Foreseeing from small pieces where a 2-RDM bound needs help: 10 electrons in 8 orbitals of thioformamide with its N–C bond stretched to 1.85 Å

Thioformamide (CH₃NS, SMILES NC=S), with its N–C bond stretched from 1.34 to 1.85 Å. It lies in the xy plane. Bond lengths in Å: C–S 1.63; N–H5 1.01. We keep 10 electrons in 8 localized RHF/6-31G* orbitals, and freeze the other 22. Filled in the mean field: 1 = σ(N–H5), 2 = σ(N–C), 3 = pz(N), 4 = πz(C–S), 5 = p(S). Empty: 6 = πz*(C–S), 7 = σ*(N–C), 8 = σ*(N–H5).

H = Σ h_pq E_pq + ½ Σ (pq|rs)(E_pq E_rs − δ_qr E_ps), where E_pq = a_p†a_q + b_p†b_q, and a and b annihilate up and down electrons. Our bounds are for this finite model, defined by these rounded integrals, with h_pq = h_qp, (pq|rs) = (qp|rs) = (rs|pq) and all others zero. Repulsion integrals under 15 were replaced by their mean field. All energies are in millihartree.
h11 = −4169, h22 = −3961, h33 = −3742, h44 = −2856, h55 = −2685, h66 = −2861, h77 = −3452, h88 = −2968, h12 = −160, h15 = 3, h17 = −64, h18 = −544, h25 = 16, h27 = −346, h28 = −14, h34 = −69, h36 = 177, h46 = −229, h57 = 236, h78 = −28
(11|11) = 774, (11|22) = 430, (11|33) = 549, (11|44) = 173, (11|55) = 156, (11|66) = 220, (11|77) = 408, (11|88) = 682, (22|22) = 590, (22|33) = 478, (22|44) = 276, (22|55) = 228, (22|66) = 355, (22|77) = 555, (22|88) = 399, (33|33) = 614, (33|44) = 203, (33|55) = 181, (33|66) = 254, (33|77) = 448, (33|88) = 496, (44|44) = 409, (44|55) = 371, (44|66) = 392, (44|77) = 310, (44|88) = 167, (55|55) = 453, (55|66) = 326, (55|77) = 257, (55|88) = 151, (66|66) = 452, (66|77) = 400, (66|88) = 208, (77|77) = 574, (77|88) = 379, (88|88) = 669
(12|12) = 26, (13|13) = 56, (17|17) = 24, (18|18) = 163, (23|23) = 35, (27|27) = 166, (28|28) = 21, (36|36) = 24, (37|37) = 20, (38|38) = 24, (45|45) = 18, (46|46) = 113, (57|57) = 22, (67|67) = 22, (78|78) = 18
(11|18) = 67, (11|25) = −27, (11|27) = 140, (11|28) = 28, (11|36) = −73, (11|46) = 41, (11|57) = −45, (22|12) = 39, (22|17) = 32, (22|18) = 91, (22|27) = 42, (22|28) = −19, (22|34) = 16, (22|36) = −24, (22|46) = 89, (22|57) = −60, (33|12) = 20, (33|18) = 128, (33|25) = −26, (33|27) = 139, (33|36) = −79, (33|46) = 46, (33|57) = −48, (33|78) = −24, (44|18) = 18, (44|25) = 17, (44|27) = −66, (44|36) = 33, (55|18) = 16, (55|27) = −39, (55|36) = 25, (55|46) = −61, (55|57) = 41, (66|17) = 15, (66|18) = 28, (66|25) = 19, (66|27) = −91, (66|36) = 34, (66|46) = 69, (66|57) = −15, (77|12) = 28, (77|17) = 26, (77|18) = 94, (77|28) = −20, (77|34) = 16, (77|36) = −15, (77|46) = 101, (77|57) = −59, (88|25) = −25, (88|27) = 127, (88|28) = 26, (88|36) = −64, (88|46) = 36, (88|57) = −41, (88|58) = −15
(12|17) = 23, (12|18) = 24, (13|23) = 21, (13|38) = 30, (18|27) = 52, (18|28) = −22, (18|36) = −25, (18|78) = −15, (23|37) = 22, (25|27) = −30, (26|67) = −15, (27|36) = −49, (27|46) = −38, (27|78) = −15, (28|78) = 16, (34|46) = 19, (46|57) = −36

We want to raise a lower bound on the energy E of the lowest singlet. In a large molecule, trying every condition would be too slow. Can small pieces of it, as in the method of increments, tell us which to add? The variational 2-RDM (two-electron reduced density matrix) lower bound, or bootstrap, is a semidefinite program. Its unknowns are the one- and two-body moments (expectation values), and it minimizes ⟨H⟩ under conditions that the true state meets. The moments that it finds, the minimizer, need not be those of any state. They can be taken real, and averaged over spin rotations and the changes of orbitals' signs that leave H unchanged. We start with the sum rules ⟨N⟩ = 10, ⟨E_pq N⟩ = 10⟨E_pq⟩ and ⟨S²⟩ = 0, and with ⟨O†O⟩ ≥ 0 for every O that removes two electrons (the P condition), adds two (Q) or moves one (G). At each step we try several further conditions, and keep the cheapest that gains at least half as much as the best.

For orbital 1, say, α1 = a1†a1, β1 = b1†b1, α1′ = 1 − α1, n1 = E11, m1 = 2 − n1, S1 is its spin, and z1, s1 and d1 project on zero, single and double occupation. A configuration lists the number of electrons in each orbital. The upper bound comes from a truncated configuration-interaction (CI) trial state, here multireference CISD (up to two electrons moved from 22222000, 22202200 or 20222020), at −20159.975. Its main configurations, with their weights rounded down, are 22222000 91.2%, 22202200 3.1%, 20222020 1.7%, 21122110 0.92%, 02222002 0.56%, 22122100 0.51%. We build several such states with the help of full CI, which is affordable here, and pick one with a small error. Full CI also guides the search, by showing how much is left to gain. Numbers are computed in floating point unless they are called proved. Proved bounds are rounded outwards. Unproved energies and gains can be off by 1 in their last digit, as we round them so that they add up. Working uses the printed numbers, an expectation value given without working uses the unrounded moments, and a 0 may be a small number rounded.

We group each empty orbital with the filled one with which it has the largest exchange integral (pq|pq), which gives {1,8}, {2,7}, {3}, {4,6} and {5}. A piece is a few of these groups, with the other orbitals frozen at their mean-field occupations. P, Q and G are exact for two electrons or two holes, so the error starts with pairs of groups. We compare them with the lowest singlet of each such piece that has two to four empty orbitals.
piece | filled orbitals | largest integral that excites both | gap
{1,2,7,8} | σ(N–H5) and σ(N–C) | (18|27) = 52 | 0.724
{1,4,6,8} | σ(N–H5) and πz(C–S) | none | 0.141
{2,4,6,7} | σ(N–C) and πz(C–S) | (27|46) = −38 | 0.746
If these errors simply added, the whole bound's would be 1.611.

Step 1. P, Q and G give −20167.222, which leaves a gap of 7.247. We show a few of the moments, rounded, in units of 10⁻⁴. We mostly pick ones that differ a lot from the trial state's, or that a test below depends on.
moment | meaning | trial state | minimizer
m3 | holes in pz(N) | 192 | 357
n6 | electrons in πz*(C–S) | 950 | 1213
m1n8 | holes in σ(N–H5) times electrons in σ*(N–H5) | 274 | 344
m3n8 | holes in pz(N) times electrons in σ*(N–H5) | 15 | 171
n6n8 | electrons in πz*(C–S) times electrons in σ*(N–H5) | 19 | 323
E72 | an electron from σ(N–C) to σ*(N–C) | 211 | 351
E72E63 | electrons from σ(N–C) to σ*(N–C) and from pz(N) to πz*(C–S) | 1865 | 2297
Against the trial state, the minimizer changes the terms of H that move no electrons by +15.01. Among the others, it saves most on moving two electrons from σ(N–C) and pz(N) to πz*(C–S) and σ*(N–C) (−4.23), then an electron from σ(N–C) to σ*(N–C) (−2.60), then a pair from σ(N–H5) to σ*(N–H5) (−2.36).
With K = n6 + n7 + n8 electrons excited, ⟨K(K − 1)⟩/⟨K⟩ would be 1 for double excitations alone. It is 1.05 in the trial state and 1.54 in the minimizer, whose excitations come in larger bunches.

To find the numbered tests, we scan thousands of simple inequalities at the minimizer, and pick a few that it breaks, favouring short ones with a large estimated gain.

(1) X = α1′ + β3′ − α8 takes integer values, so X(X − 1) ≥ 0.
⟨½X(X − 1)⟩ = ⟨α8 + α1′β3′ − α1′α8 − β3′α8⟩ = 110 + 15 − 91 − 50 = −16, which is impossible. The trial state gives 4.2.

(2) X = m1 + m3 − n8, or 4 less the electrons in σ(N–H5), pz(N) and σ*(N–H5), takes integer values, so X² ≥ X.
⟨X⟩ = ⟨m1 + m3 − n8⟩ = 184 + 357 − 220 = 321
⟨X²⟩ = ⟨m1 + m3 + n8 + 2 z1 + 2 z3 + 2 d8 + 2 m1m3 − 2 m1n8 − 2 m3n8⟩ = 184 + 357 + 220 + 2(78) + 2(39) + 2(94) + 2(57) − 2(344) − 2(171) = 267
⟨½X(X − 1)⟩ = ½(267) − ½(321) = −27, which is impossible. The trial state gives 18.

Erdahl's T1 condition is ⟨O†O + OO†⟩ ≥ 0 for any sum O of products of three annihilators. The three-body terms cancel. T2 is like T1, but for products of a creator followed by two annihilators. Braces limit O to some orbitals. Doublet or quartet limits O to that spin.
A condition's cost is its number of Lagrange multipliers: one for an equation or inequality, and r(r + 1)/2 for each spin block with r rows, which makes 6304 for P, Q and G. Its gain is the rise in the bound when we add it and solve again. Its gain in its piece is defined in the same way, for the piece made of its own orbitals, with the conditions kept so far that lie there.
condition | cost | gain in its piece | gain
T1 on {1,2,7,8} | 220 | 0.659 | 0.346
T1 on {1,4,6,8} | 220 | 0.073 | 0.007
T1 on {2,4,6,7} | 220 | 0.544 | 0.050
quartet T2 on {1,2,7,8} | 300 | 0.659 | 0.530
quartet T2 on {1,4,6,8} | 300 | 0.073 | 0.314
quartet T2 on {2,4,6,7} | 300 | 0.544 | 0.029
We keep T1 on {1,2,7,8}, and the gap falls to 6.901.

Step 2.
moment | meaning | trial state | minimizer
m3 | holes in pz(N) | 192 | 368
m3n8 | holes in pz(N) times electrons in σ*(N–H5) | 15 | 197
n6n8 | electrons in πz*(C–S) times electrons in σ*(N–H5) | 19 | 314
S3·S8 | spin correlation of pz(N) and σ*(N–H5) | 0 | 26
E72E63 | electrons from σ(N–C) to σ*(N–C) and from pz(N) to πz*(C–S) | 1865 | 2273
⟨K(K − 1)⟩/⟨K⟩ is 1.52, against 1.05 in the trial state.

The negative eigenvalues of the whole T1 matrix, over spin orbitals, add up to −1332 in those units, with most weight on products of the orbitals 138 (12%), 467 (8%), 466 (7%) and 267 (6%). Those of T2 add up to −9133, led by 6†18 (3%), 8†67 (2%), 6†27 (2%) and 6†38 (2%).

(3) The spin of pz(N) can couple to σ*(N–H5) only while that holds one electron, and S3·S8 is −¾ in a singlet and ¼ in a triplet. So S3·S8 ≤ ¼ s8.
⟨¼ s8 − S3·S8⟩ = ¼(38) − 26 = −16.5, which is impossible. The trial state gives 6.1.

(4) This tests the spins and occupations of σ(N–H5), pz(N) and σ*(N–H5) with the T1 operators u = a1b3a8 and v = b1a3a8, writing (u,v) for ⟨u†v + vu†⟩.
(u,u) = ⟨α1β3α8 + α1′β3′α8′⟩ = ⟨α8 + α1′β3′ − α1′α8 − β3′α8⟩ = 111 + 15 − 88 − 58 = −20, which is already impossible
(v,v) = ⟨β1α3α8 + β1′α3′α8′⟩ = ⟨α8 + β1′α3′ − β1′α8 − α3′α8⟩ = 111 + 15 − 76 − 41 = 9
(u,v) = ⟨−a1†b3†b1a3⟩ = −1
For O = 5u + v, (O,O) = 25(−20) + 9 + 10(−1) = −501, which is impossible. The trial state gives 119.

T2′ extends T2 by letting each of its two squares add its own single annihilators, on any of the same orbitals, to O. We can ask that a few orbitals have a positive reduced density matrix, with only the electron numbers and spins that the other orbitals can complete. Its higher moments are new unknowns, shared with any other condition on those orbitals.
condition | cost | gain in its piece | gain
quartet T2 on {1,2,7,8} | 300 | 0.000 | 0.236
quartet T2 on {1,4,6,8} | 300 | 0.073 | 0.253
quartet T2 on {2,4,6,7} | 300 | 0.544 | 0.035
density matrix of {1,2,7,8} | 902 | 0.065 | 1.306
density matrix of {2,4,6,7} | 902 | 0.746 | 0.436
T1 on {1,2,4,6,7,8} | 2695 | 0.717 | 0.167
T2′ on {1,4,6,8} | 2928 | 0.141 | 0.255
We keep the density matrix of {1,2,7,8}, and the gap falls to 5.595.

Step 3.
moment | meaning | trial state | minimizer
d8 | σ*(N–H5) doubly occupied | 68 | 86
n6 | electrons in πz*(C–S) | 950 | 1154
n6n8 | electrons in πz*(C–S) times electrons in σ*(N–H5) | 19 | 284
S3·S8 | spin correlation of pz(N) and σ*(N–H5) | 0 | 23
E72E63 | electrons from σ(N–C) to σ*(N–C) and from pz(N) to πz*(C–S) | 1865 | 2202
⟨K(K − 1)⟩/⟨K⟩ is 1.39, against 1.05 in the trial state.

(5) W = S6·S8 − 3 S3·S8 vanishes unless σ*(N–H5) has an unpaired electron. If only orbital 6 has one too, W ≥ −¾, and if only 3 has, W ≥ −¾. If both have, W is −½ in the quartet and ½ ± ½√13 in the doublets. So, rounding down, W ≥ −(11/8) s8.
⟨(11/8) s8 + S6·S8 − 3 S3·S8⟩ = (11/8)(40) + (−29) − 3(23) = −43, which is impossible. The trial state gives 34.

From here on, if no candidate gains much, we also try T2′ on one or two pieces of three groups, which we pick by an estimate on the whole molecule.
condition | cost | gain in its piece | gain
T1 on {1,4,6,8} | 220 | 0.073 | 0.002
quartet T2 on {1,2,7,8} | 300 | 0.000 | 0.000
T1 on {1,2,5,7,8} | 875 | 0.004 | 0.041
density matrix of {2,4,6,7} | 902 | 0.746 | 0.448
quartet T2 on {1,3,4,6,8} | 1275 | 0.278 | 0.503
T2′ on {2,4,6,7} | 2928 | 0.688 | 0.066
T2′ on {1,3,4,6,8} | 10455 | 0.322 | 0.683
T2′ on {2,3,4,6,7} | 10455 | 1.118 | 0.746
The last addition has cut the gain of quartet T2 on {1,2,7,8} from 0.236 to 0.000. We keep the density matrix of {2,4,6,7}, and the gap falls to 5.147.

Step 4.
moment | meaning | trial state | minimizer
m3 | holes in pz(N) | 192 | 318
n6n8 | electrons in πz*(C–S) times electrons in σ*(N–H5) | 19 | 266
S6·S8 | spin correlation of πz*(C–S) and σ*(N–H5) | 0 | −33
E63 | an electron from pz(N) to πz*(C–S) | 944 | 1188
E72E63 | electrons from σ(N–C) to σ*(N–C) and from pz(N) to πz*(C–S) | 1865 | 2174
Against the trial state, the minimizer changes the terms of H that move no electrons by +11.90. Among the others, it saves most on moving two electrons from σ(N–C) and pz(N) to πz*(C–S) and σ*(N–C) (−3.02), then an electron from pz(N) to πz*(C–S) (−1.80), then an electron from σ(N–C) to σ*(N–C) (−1.47).
⟨K(K − 1)⟩/⟨K⟩ is 1.31, against 1.05 in the trial state.

The negative eigenvalues of T1 add up to −729, led by 138 (15%), 378 (11%), 366 (7%) and 466 (7%). Those of T2 add up to −4359, led by 6†18 (5%), 6†38 (3%), 6†48 (2%) and 3†36 (2%).

(6) X = α1′ + β6 − α8 takes integer values, so X(X − 1) ≥ 0.
⟨½X(X − 1)⟩ = ⟨α8 + α1′β6 − α1′α8 − β6α8⟩ = 104 + 27 − 84 − 78 = −31, which is impossible. The trial state gives 6.1.

condition | cost | gain in its piece | gain
T1 on {2,4,6,7} | 220 | 0.000 | 0.000
T1 on {2,3,4,6,7} | 875 | 0.102 | 0.264
T1 on {2,4,5,6,7} | 875 | 0.063 | 0.001
density matrix of {1,4,6,8} | 902 | 0.141 | 0.413
quartet T2 on {1,2,5,7,8} | 1275 | 0.008 | 0.101
T2′ on {1,2,7,8} | 2928 | 0.000 | 0.000
T2′ on {1,3,4,6,8} | 10455 | 0.322 | 0.627
T2′ on {2,3,4,6,7} | 10455 | 0.553 | 0.380
T2′ on {1,2,4,6,7,8} | 30201 | 0.587 | 0.728
We keep the density matrix of {1,4,6,8}, and the gap falls to 4.734.

Step 5.
moment | meaning | trial state | minimizer
m3 | holes in pz(N) | 192 | 298
n6 | electrons in πz*(C–S) | 950 | 1106
m1n8 | holes in σ(N–H5) times electrons in σ*(N–H5) | 274 | 308
m3n8 | holes in pz(N) times electrons in σ*(N–H5) | 15 | 132
E72E63 | electrons from σ(N–C) to σ*(N–C) and from pz(N) to πz*(C–S) | 1865 | 2128
⟨K(K − 1)⟩/⟨K⟩ is 1.24, against 1.05 in the trial state.

(7) This tests the amplitude for moving an electron from σ*(N–C) to σ*(N–H5) with the T1 operators u = a1b3a8 and v = a1b3a7.
(u,u) = ⟨α1β3α8 + α1′β3′α8′⟩ = ⟨α8 + α1′β3′ − α1′α8 − β3′α8⟩ = 103 + 9 − 83 − 35 = −6, which is already impossible
(v,v) = ⟨α1β3α7 + α1′β3′α7′⟩ = ⟨α7 + α1′β3′ − α1′α7 − β3′α7⟩ = 345 + 9 − 15 − 44 = 295
(u,v) = ⟨a8†a7 − a8†a7α1′ − a8†a7β3′⟩ = 27 − 1 − (−6) = 32
For O = 9u − v, (O,O) = 81(−6) + 295 − 18(32) = −767, which is impossible. The trial state gives 370.

condition | cost | gain in its piece | gain
T1 on {2,4,6,7} | 220 | 0.000 | 0.000
quartet T2 on {1,4,6,8} | 300 | 0.000 | 0.000
T1 on {1,2,3,7,8} | 875 | 0.006 | 0.426
T1 on {1,2,4,6,7,8} | 2695 | 0.001 | 0.000
T2′ on {1,3,4,6,8} | 10455 | 0.112 | 0.264
T2′ on {2,3,4,6,7} | 10455 | 0.553 | 0.263
T2′ on {1,2,4,6,7,8} | 30201 | 0.474 | 0.358
We keep T1 on {1,2,3,7,8}, and the gap falls to 4.308.

In one more step we solve with 9 conditions, but the one that we would keep narrows the gap by only 4%. We stop without it.

At three of the five steps, a condition with the largest gain in its piece also gained most in the whole. But at one of those steps it shared that largest gain with one that did worse in the whole. These five additions cost 3801. Leaving out each addition in turn would lose 0.000, 1.061, 0.410, 0.183 and 0.426. So T1 on {1,2,7,8} could now be dropped. For comparison, P, Q and G would leave 4.361 with all of T1 at a cost of 15792, or 1.655 with all of T2′ at a cost of 164856.

For the conditions that we kept, the Lagrange multipliers write H as a constant plus terms with nonnegative expectation values (a sum-of-squares certificate, too long to print). Rounding them and the trial state, checking in exact arithmetic and rounding the result outwards proves −20164.283 ≤ E ≤ −20159.975.
Evaluating the certificate in the trial state shows where the remaining gap is, rounded so as to add up: 0.193 in P, 1.038 in Q, 2.380 in G, 0.316 in the density matrix of {1,2,7,8}, 0.115 in the density matrix of {2,4,6,7}, 0.135 in the density matrix of {1,4,6,8} and 0.131 in T1 on {1,2,3,7,8}. The other condition has under 0.001. Full CI gives −20161.195, so 1.220 of the gap is the trial state's own error.